Ising model on the square lattice, with J₁, J₂, J₃, W and h

The infinite square lattice consists of the integer points (x, y), with metric R² = x² + y². Each site has a spin σ = ±1, and H = Σ J σᵢσⱼ + Σ W σᵢσⱼσₖ − Σ h σᵢ, counting each pair once, with couplings labelled by symmetry class. W acts on every image of the straight row (0,0), (1,0), (2,0) (2 per site).

class | R² | example | pairs per site
1 | 1 | (0,0) to (1,0) | 2
2 | 2 | (0,0) to (1,1) | 2
3 | 4 | (0,0) to (2,0) | 2

Bound the ground-state energy per site, E₀, for (J₁, J₂, J₃, W, h) = (−4, 3, 2, −1, 5), (4, 2, 1, 1, 32), (3, 3, 2, −1, 13), (4, 1, 2, −1, 4) and (20, 21, 2, −8, 52).

With spatial averages M = ⟨σ⟩, C = ⟨σᵢσⱼ⟩ and T = ⟨σᵢσⱼσₖ⟩, the energy per site is E = 2J₁C₁ + 2J₂C₂ + 2J₃C₃ + 2WT − hM. An inequality that holds in every state of a small cluster can be averaged over all the cluster's symmetry images. That makes it a linear constraint on these moments in any configuration, periodic or not. Below, a, b, c, … are the values on a cluster's sites, in order, and brackets give the classes of their pairs. Each step adds a constraint that the last optimum violates, and minimizes E again. The steps were picked from a wider search, with the final certificate known.

For (−4, 3, 2, −1, 5), E = −5M − 8C₁ + 6C₂ + 4C₃ − 2T. Term by term, E ≥ −25 at the moments (M, C₁, C₂, C₃, T) = (1, 1, −1, −1, 1).
On the pair a (0,0), b (2,0) [in class 3], L₁ = ⟨(1−a)(1−b)⟩ = 1 − 2M + C₃ ≥ 0. It was −2 at the last optimum; now linear programming gives E ≥ −20 at (0, 1, −1, −1, 1).
On the right triangle a (0,0), b (1,0), c (0,1) [ab, ac in class 1; bc in 2], ⟨(b+c−a)²⟩ = 3 − 4C₁ + 2C₂ ≥ 1, as the sum is odd, so L₂ = 1 − 2C₁ + C₂ ≥ 0. It was −2; now E ≥ −12 at (0, 0, −1, −1, 1).
On (0,0), (2,0), (1,1) [ac, bc in 2; ab in 3], (a+b+c)² ≥ 1 gives L₃ = 1 + 2C₂ + C₃ ≥ 0. It was −2; now E ≥ −10 at (0, 1/2, 0, −1, 1).
On (0,0), (1,0), (2,0) [ab, bc in 1; ac in 3], (a−b+c)² ≥ 1 gives L₄ = 1 − 2C₁ + C₃ ≥ 0. It was −1; now E ≥ −29/3 at (1/3, 1/3, −1/3, −1/3, 1).
On (0,0), (1,0), (2,0) [ab, bc in 1; ac in 3; abc in T], L₅ = ⟨(1+a)(1−b)(1+c)⟩ = 1 + M − 2C₁ + C₃ − T ≥ 0. It was −2/3; now E ≥ −19/2 at (1/2, 1/4, −1/2, 0, 1).
On (0,0), (1,1) [in class 2], L₆ = ⟨(1−a)(1−b)⟩ = 1 − 2M + C₂ ≥ 0. It was −1/2; now E ≥ −25/3 at (1/3, 1/3, −1/3, −1/3, 1/3).
On the square a (0,−1), b (−1,0), c (1,0), d (0,1) [ab, ac, bd, cd in 2; ad, bc in 3], ⟨(a+b+c+d−1)²⟩ = 5 − 8M + 8C₂ + 4C₃ ≥ 1, so L₇ = 1 − 2M + 2C₂ + C₃ ≥ 0. It was −2/3; now E ≥ −15/2 at (1/2, 1/2, 0, 0, 1/2).
On a (−1,0), b (0,0), c (1,0), d (0,1), add these lines, whose means follow the arrows:
  b − (a + c) − 2d → −3M
  −(ab + bc) − 2bd → −4C₁
  2(ad + cd) → 4C₂
  ac → C₃
  −abc → −T
Over 2⁴ states the least sum is −3, so L₈ = 3 − 3M − 4C₁ + 4C₂ + C₃ − T ≥ 0. It was −1; now E ≥ −19/3 at (1/3, 1/3, 0, −1/3, 1/3).
The certificate is E + 19/3 = (1/2)L₁ + (5/6)L₄ + (5/6)L₅ + (2/3)L₇ + (7/6)L₈, in which no term is negative. From above, a search of periodic cells suggests σ = −1 only where 3x + 2y ≡ 0, 1, 3, 10 mod 12 (12-site cell). Per cell 8 of 24, 12 of 24 and 16 of 24 pairs are antiparallel, which matches the optimum, so E₀ = −19/3.
Relative to the ordering energy (a uniformly random configuration’s energy minus this one’s), 19/3, the gap went 295%, 216%, 89%, 58%, 53%, 50%, 32%, 18%, 0, and dropping one constraint reopens it to 5.3% (L₁), 6.6% (L₄), 11% (L₅), 4.2% (L₇) or 18% (L₈). For general couplings the multipliers are (h − 2J₂ − 2W)/2 on L₁, (4J₃ + 14W − 4J₁ − h)/6 on L₄, (2J₁ + 4J₃ − 10W − h)/6 on L₅, (2J₁ + 3J₂ + 4J₃ + 2W − h)/3 on L₇ and (h − 2J₁ − 4J₃ − 2W)/6 on L₈. Varying W alone, the proof holds for −19/14 ≤ W ≤ −1/2.

For (4, 2, 1, 1, 32), E = −32M + 8C₁ + 4C₂ + 2C₃ + 2T. With L₁ to L₈, E ≥ −36 at (1, −1, 1, 1, −1).
On (0,0), (1,0) [in class 1], L₉ = ⟨(1−a)(1−b)⟩ = 1 − 2M + C₁ ≥ 0. It was −2; now E ≥ −20 at (1, 1, 1, 1, −1).
On (0,0), (1,0), (2,0) [ac in class 3; abc in T], ⟨(1−a)(1−b)(1+c) + (1+a)(1−b)(1−c)⟩ = 2 − 2M − 2C₃ + 2T, so L₁₀ = 1 − M − C₃ + T ≥ 0. It was −2; now E ≥ −17 at (1/2, 0, 0, 0, −1/2).
On the centred square a (0,−1), b (−1,0), c (0,0), d (1,0), e (0,1) [ac, bc, cd, ce in 1; ab, ad, be, de in 2; ae, bd in 3], ⟨(a+b+c+d+e−2)²⟩ = 9 − 20M + 8C₁ + 8C₂ + 4C₃ ≥ 1, so L₁₁ = 2 − 5M + 2C₁ + 2C₂ + C₃ ≥ 0. It was −1/2; now E ≥ −84/5 at (3/5, 1/5, 1/5, 1/5, −1/5).
The certificate is E + 84/5 = (18/5)L₁ + (16/5)L₆ + (36/5)L₉ + 2L₁₀ + (2/5)L₁₁. Take σ = −1 only where 2x − y ≡ 0 mod 5 (5-site √5×√5 cell). Per cell 4 of 10, 4 of 10 and 4 of 10 pairs are antiparallel, which matches the optimum, so E₀ = −84/5.
Relative to the ordering energy, 84/5, the gap went 114%, 19%, 1.2%, 0, and dropping one constraint reopens it to 12% (L₁), 5.4% (L₆), 43% (L₉), 19% (L₁₀) or 1.2% (L₁₁). The simpler choice of σ = +1 everywhere has moments (1, 1, 1, 1, 1), so the certificate's nonzero term is L₁₁ = 2, and it lies (2/5)·2 = 4/5 above the lower bound.

For (3, 3, 2, −1, 13), E = −13M + 6C₁ + 6C₂ + 4C₃ − 2T. With L₁ to L₁₁, E ≥ −47/5 at (−1/5, −1, 0, −1, 1).
On the sites of L₅, L₁₂ = ⟨(1−a)(1−b)(1−c)⟩ = 1 − 3M + 2C₁ + C₃ − T ≥ 0. It was −12/5; now E ≥ −7 at (0, −1/2, −1, 1, 1).
On the square a (0,0), b (1,0), c (0,1), d (1,1) [ab, ac, bd, cd in 1; ad, bc in 2], ⟨(a+b+c+d−1)²⟩ = 5 − 8M + 8C₁ + 4C₂ ≥ 1, so L₁₃ = 1 − 2M + 2C₁ + C₂ ≥ 0. It was −1; now E ≥ −23/4 at (1/4, 0, −1/2, 1/2, 3/4).
On the centred square a (0,−1), b (−1,0), c (0,0), d (1,0), e (0,1), add:
  2c − 3(a + b + d + e) → −10M
  −(ac + bc + cd + ce) → −4C₁
  2(ab + ad + be + de) → 8C₂
  ae + bd → 2C₃
  −(ace + bcd) → −2T
Over 2⁵ states the least sum is −6, so L₁₄ = 3 − 5M − 2C₁ + 4C₂ + C₃ − T ≥ 0. It was −1/2; now E ≥ −17/3 at (1/3, 0, −1/3, 1/3, 1/3).
The certificate is E + 17/3 = 2L₇ + (11/6)L₁₂ + (4/3)L₁₃ + (1/6)L₁₄. Take σ = −1 only where 3x + y ≡ 0, 1 mod 6 (6-site cell). Per cell 6 of 12, 8 of 12 and 4 of 12 pairs are antiparallel, which matches the optimum, so E₀ = −17/3.
Relative to the ordering energy, 17/3, the gap went 66%, 24%, 1.5%, 0, and dropping one constraint reopens it to 12% (L₇), 59% (L₁₂), 24% (L₁₃) or 1.5% (L₁₄). For general couplings the multipliers are 4W + h − J₁ − 2J₂ on L₆, 2J₃ + 2W on L₇, (4J₃ + h − 4J₂ − 2W)/6 on L₁₂, (3J₁ + 4J₂ − 4J₃ − 4W − h)/3 on L₁₃ and (4J₂ − 4J₃ − 10W − h)/6 on L₁₄. Varying h alone, the proof holds for 13 ≤ h ≤ 14.

For (4, 1, 2, −1, 4), E = −4M + 8C₁ + 2C₂ + 4C₃ − 2T. With L₁ to L₁₄, E ≥ −10 at (−1, −1, 0, −1, 1).
On the sites of L₄, (a+b+c)² ≥ 1 gives L₁₅ = 1 + 2C₁ + C₃ ≥ 0. It was −2; now E ≥ −52/9 at (−1/3, −5/9, −5/9, 1/9, 1).
On the sites of L₂, (a+b+c)² ≥ 1 gives L₁₆ = 1 + 2C₁ + C₂ ≥ 0. It was −2/3; now E ≥ −16/3 at (−1/3, −1/3, −1/3, −1/3, 1).
On the sites of L₁₁, ⟨(a+b+c+d+e)²⟩ = 5 + 8C₁ + 8C₂ + 4C₃ ≥ 1, so L₁₇ = 1 + 2C₁ + 2C₂ + C₃ ≥ 0. It was −2/3; now E ≥ −14/3 at (−1/3, −1/2, 0, 0, 1).
On a (0,0), b (1,0), c (2,0), d (0,1), e (1,1), f (2,1), g (1,2), add:
  ab + ad + bc + be + cf + de + ef → 7C₁
  ae + bd + bf + ce → 4C₂
  2ac + df → 3C₃
  af + cd − (ag + cg) → 0, in a further class 4, with R² = 5
  −(abc + def) → −2T
Over 2⁷ states the least sum is −4, so L₁₈ = 4 + 7C₁ + 4C₂ + 3C₃ − 2T ≥ 0. It was −3/2; now E ≥ −30/7 at (−1/7, −1/7, 0, −5/7, 3/7).
The certificate is E + 30/7 = (1/14)L₅ + (19/14)L₁₂ + (9/7)L₁₅ + (3/7)L₁₇ + (2/7)L₁₈. Take σ = +1 only where 6x − y ≡ 0, 1, 4, 5, 8, 11 mod 14 (14-site cell). Per cell 16 of 28, 14 of 28 and 24 of 28 pairs are antiparallel, which matches the optimum, so E₀ = −30/7.
Relative to the ordering energy, 30/7, the gap went 133%, 35%, 24%, 8.9%, 0, and dropping one constraint reopens it to 1.1% (L₅), 56% (L₁₂), 56% (L₁₅), 2.7% (L₁₇) or 8.9% (L₁₈). As C₂ = −(1/2)L₁₅ + (1/2)L₁₇, any configuration within ε of E₀ has −(7/18)ε ≤ C₂ ≤ (7/6)ε.

For (20, 21, 2, −8, 52), E = −52M + 40C₁ + 42C₂ + 4C₃ − 16T. With L₁ to L₁₈, E ≥ −248/5 at (0, −1/10, −4/5, 1, 1).
On the sites of L₁₀, ⟨(1−a)(1+b)(1+c) + (1+a)(1+b)(1−c)⟩ = 2 + 2M − 2C₃ − 2T, so L₁₉ = 1 + M − C₃ − T ≥ 0. It was −1; now E ≥ −134/3 at (1/9, −1/9, −5/9, 1/3, 7/9).
On a (0,−1), b (1,−1), c (−1,0), d (0,0), e (1,0), f (2,0), g (0,1), k (1,1), add:
  −(d + e) − 3(a + b + c + f + g + k) → −20M
  2(ab + de + gk) + ad + be + dg + ek − (cd + ef) → 8C₁
  2(ac + ae + bd + bf + cg + dk + eg + fk) → 16C₂
  ag + bk + ce + df → 4C₃
  −(adg + bek + cde + def) → −4T
Over 2⁸ states the least sum is −12, so L₂₀ = 3 − 5M + 2C₁ + 4C₂ + C₃ − T ≥ 0. It was −4/9; now E ≥ −622/15 at (1/15, −1/5, −7/15, 1/3, 11/15).
On a (0,−1), b (−1,0), c (0,0), d (1,0), e (2,0), f (−1,1), g (0,1), k (1,1), l (0,2), add:
  −2l − 3(g + k) − 4(a + c + d) − 5f − 6b → −31M
  6bf + 4(bc + cd + cg + dk) + 3(fg + gk) + 2ac → 30C₁
  4(ab + bg + cf + dg) + 2(ad + ck + fl + kl) → 24C₂
  2(ag + bd) + fk → 5C₃
  2af − 2ae → 0, in class 4
  −fgk − 2(acg + bcd + cde + cgl) → −9T
Over 2⁹ states the least sum is −21, so L₂₁ = 21 − 31M + 30C₁ + 24C₂ + 5C₃ − 9T ≥ 0. It was −16/5; now E ≥ −118/3 at (1/3, 0, −1/3, 2/3, 2/3).
The certificate is E + 118/3 = (14/3)L₁₃ + (14/3)L₁₉ + (16/3)L₂₀ + (2/3)L₂₁. Take σ = −1 only where 3x + 2y ≡ 0, 2 mod 6 (6-site cell). Per cell 6 of 12, 8 of 12 and 2 of 12 pairs are antiparallel, which matches the optimum, so E₀ = −118/3.
Relative to the ordering energy, 118/3, the gap went 26%, 14%, 5.4%, 0, and dropping one constraint reopens it to 2.2% (L₁₃), 6.8% (L₁₉), 1.9% (L₂₀) or 5.4% (L₂₁). The simpler choice of σ = −1 only where y ≡ 0 mod 2 (2-site cell) has moments (0, 0, −1, 1, 0), so the certificate's nonzero term is L₂₁ = 2, and it lies (2/3)·2 = 4/3 above the lower bound.

The searches whose results were kept took 0.9 s.